Bounds on the addition energy of an open chain of 12 sites in the Hubbard model

The 12 sites have one orbital each, and the 11 bonds are 1–2–…–12. The Hamiltonian is H = −t Σ hᵢⱼ + U Σ nᵢ↑nᵢ↓, where hᵢⱼ = Σσ (c†ᵢσ cⱼσ + h.c.) hops along a bond. Here t = 1 and U = 6, so energies are in units of t.

E(N) is the lowest energy of this finite lattice model with N electrons and any spin. We bound Δ = E(12) + E(10) − 2E(11).

Bounds are rounded outwards (lower ones down, upper ones up). Differences and percentages come from the printed numbers.

The one-electron levels are ±1.942, ±1.771, ±1.497, ±1.136, ±0.709 and ±0.241, so 11 free electrons leave an open shell, with one in the orbital at −0.241. Site by site, the frontier orbital is (0.39, 0.09, −0.37, −0.18, 0.32, 0.26, −0.26, −0.32, 0.18, 0.37, −0.09, −0.39) at −0.241.

energy | N = 10 | N = 11 | N = 12 | second difference
free electrons | −14.110 | −14.351 | −14.592 | 0.000
least interaction energy | 0 | 0 | 0 | 0
best determinant found (upper bounds) | −5.293 | −4.435 | −3.573 | 0.004
Lanczos vector (upper bounds) | −7.363 | −6.173 | −4.780 | 0.203

The Lanczos vectors have spins 0, 1/2 and 0. To prove Δ > 0, lower bounds on E(10) and E(12) must add up to more than 2×(−6.173) = −12.346. For each N we minimize ⟨H⟩ over moments for which ⟨A†B⟩ is a positive semidefinite matrix and ⟨A†(Σnᵢ − N)⟩ = 0, averaging over the symmetry (1↔12, 2↔11, 3↔10, 4↔9, 5↔8, 6↔7), and verify the dual solution in interval arithmetic. For N = 11 every multiplet has a member with total Sᶻ = ½, so that is fixed too. Rung 0 draws A and B from 1, cᵢσ, nᵢ, nᵢ↑nᵢ↓, cᵢ↑cᵢ↓ and the spins Sᵢ, and each later rung adds a family, all together with adjoints, spin-rotated images and i ↔ j.

rung | added | most moments | seconds | E(10) ≥ | E(11) ≥ | E(12) ≥ | Δ ≥ | Δ ≤
0 | – | 468 | 0.3 | −14.111 | −14.352 | −14.593 | −16.358 | 16.561
1 | nᵢ↓cᵢ↑ on the 12 sites | 672 | 0.4 | −9.164 | −7.743 | −5.908 | −2.726 | 3.343
2 | Sᶻᵢcⱼ↑ + S⁻ᵢcⱼ↓ on the 11 bonds | 1347 | 2.1 | −8.109 | −7.010 | −5.296 | −1.059 | 1.877
3 | Sᶻᵢcₖ↑ + S⁻ᵢcₖ↓ on the 10 pairs i, k two bonds apart | 2340 | 7.5 | −7.966 | −6.798 | −5.061 | −0.681 | 1.453
4 | nᵢcⱼ↑ on the 11 bonds | 3693 | 32 | −7.807 | −6.660 | −5.050 | −0.511 | 1.177
5 | Sᵢ×Sⱼ on the 11 bonds | 3798 | 34 | −7.807 | −6.660 | −5.032 | −0.493 | 1.177

No rung decides the sign of Δ, which the trial states put at 0.203. The last brackets on the three energies are 0.444, 0.487 and 0.252 wide, which makes that on Δ 1.670 wide, or 823% of the trial states' |Δ|.

Rung 3 gives these bounds when it is told less about the sector.

rung 3 with | E(10) ≥ | E(11) ≥ | E(12) ≥ | Δ ≥ | Δ ≤
no condition on Sᶻ | −7.966 | −6.829 | −5.061 | −0.681 | 1.515
only ⟨Σnᵢ⟩ = N | −7.966 | −6.829 | −5.061 | −0.681 | 1.515

These are some of the last rung's uncertified moments, with the symmetry-averaged trial states' in brackets.

moment | N = 10 | N = 11 | N = 12
⟨n₁⟩ | 0.899 (0.902) | 0.962 (0.974) | 1.000 (1.000)
⟨n₂⟩ | 0.857 (0.869) | 0.944 (0.959) | 1.000 (1.000)
⟨n₃⟩ | 0.798 (0.776) | 0.909 (0.919) | 1.000 (1.000)
⟨n₄⟩ | 0.810 (0.814) | 0.898 (0.905) | 1.000 (1.000)
⟨n₅⟩ | 0.813 (0.800) | 0.893 (0.874) | 1.000 (1.000)
⟨n₆⟩ | 0.823 (0.840) | 0.895 (0.869) | 1.000 (1.000)
Σ⟨nᵢ↑nᵢ↓⟩ | 0.449 (0.481) | 0.554 (0.574) | 0.682 (0.661)

Around other electron numbers, rung 3 gives:

N | E(N) ≥ | E(N) ≤ | Δ ≥ | trial Δ | Δ ≤
7 | −9.018 | −8.610 | – | – | –
8 | −9.051 | −8.593 | −0.492 | 0.449 | 1.365
9 | −8.660 | −8.127 | −0.763 | 0.298 | 1.364
10 | −7.966 | −7.363 | −0.732 | 0.426 | 1.632
11 | −6.798 | −6.173 | −0.681 | 0.203 | 1.453
12 | −5.061 | −4.780 | 1.964 | 3.214 | 3.776
13 | −0.798 | −0.173 | −0.681 | 0.203 | 1.453
14 | 4.034 | 4.637 | −0.732 | 0.426 | 1.632
15 | 9.340 | 9.873 | – | – | –